Stark shift of difluorogermane at 120 kV/cm

Treat difluorogermane (SMILES [F][GeH2][F]) as a rigid rotor with principal axes a, b and c, ignoring nuclear spin. Its calculated dipole (B3LYP/def2-SVPD) is 2.81 D along the b axis. With no angular momentum about the field, a state is a function of the field's direction n = (x, y, z) in the frame (a, b, c). In GHz, with its rounded rotational constants, a coupling of 0.5034 per D·kV/cm and L = −i n×∇ on the unit sphere,

H = 14.9 L_x² + 6.67 L_y² + 4.92 L_z² − 170y.

Bound its lowest eigenvalue E, and how well 120 kV/cm orients the dipole. All claims are about this model, not about experiment.

Bounds, including derived ones and any figure marked "at least", are rounded outwards (lower ones down, upper ones up). Gaps and percentages come from the printed bounds.

The field term alone gives E ≥ −170. To use the kinetic energy, take Barta's bound E ≥ min Hψ/ψ with ψ = exp(k·n). The linear part of this local energy is (19.82k_y − 170)y, when k_x = k_z = 0, and the rest is −14.9(n×k)_x² − 6.67(n×k)_y² − 4.92(n×k)_z². Cancelling the linear part, with k ≈ (0, 8.58, 0), proves E ≥ −1097, worse than before. The better choice k = (0, 2.2, 0) has

Hψ/ψ ≈ −126.396y − 23.813x² − 72.116z².

Add 72.12(x² + y² + z² − 1), which is zero, and complete the squares:

48.31x² + 72.12(y − 0.8763)² + 0.004z² − 127.5.

Done in exact fractions, this gives E ≥ −127.50.

From above, k = (0, 3, 0) has |⟨n⟩| = coth 2|k| − 1/(2|k|) = 0.833346, with |k| = 3.00000, and energy (0.833346/3.00000)(9.91·3² − 170·3). Hence E ≤ −116.8.

For a convergent ladder, keep the spherical harmonics up to J, and within the rest replace the field term by its minimum, −170. That lowers H and leaves only shell J + 1 coupled; higher shells lie above 4.92(J + 2)(J + 3) − 170. At J = 0 the coupled levels solve E = −170²/[3(−150.2 − E)], the rest of shell 1 lies at −158.4 and −148.4, and the bound is the least of all these.

J | lower | Ritz (upper) | gap/|E| | time
0 | −199 | 0 | 169% | 5 ms
1 | −173 | −88 | 72% | 5 ms
2 | −144 | −111 | 28% | 5 ms
3 | −121.5 | −117.1 | 3.7% | 6 ms
4 | −118.26 | −117.99 | 0.23% | 8 ms
5 | −118.104 | −118.089 | 0.013% | 8 ms
6 | −118.09745 | −118.09689 | 0.00047% | 10 ms
7 | −118.09724 | −118.09722 | 1.7×10⁻⁵% | 10 ms
8 | −118.09724 | −118.09723 | 8.5×10⁻⁶% | 20 ms

So the exponentials miss E by 8.0% from below and 1.1% from above, and the ladder passes them at J = 3 and J = 3. Second-order perturbation theory, −(170²/19.82)/3 = −486, is too low by at least 360. Harmonic libration about the field, with quanta 40.90 and 71.18, gives half their sum less 170, or −114, too high by at least 4.0.

E is concave in the field, and its slope against the relative field is −170⟨cos⟩, for the angle between dipole and field. At 118.8 and 121.2 kV/cm it is at least −116.6794 and −119.5166, against at most −118.0972 midway. So (−116.6794 + 118.0972)/0.01 ≤ 170⟨cos⟩ ≤ (−118.0972 + 119.5166)/0.01, and for difluorogermane ⟨cos⟩ lies in [0.83400, 0.83495]. The next eigenvalue of this H, 11.59 above E without a field, lies in [−77.48161, −77.48159] by the last row's matrices, which is 40.6156 to 40.6157 above it.

Gaps and ratios use the printed bounds unless stated. Intermediate decimals and uncertified values are each rounded from full precision. The comparisons with E use the table's best bounds, which are tighter than the worked exponentials'.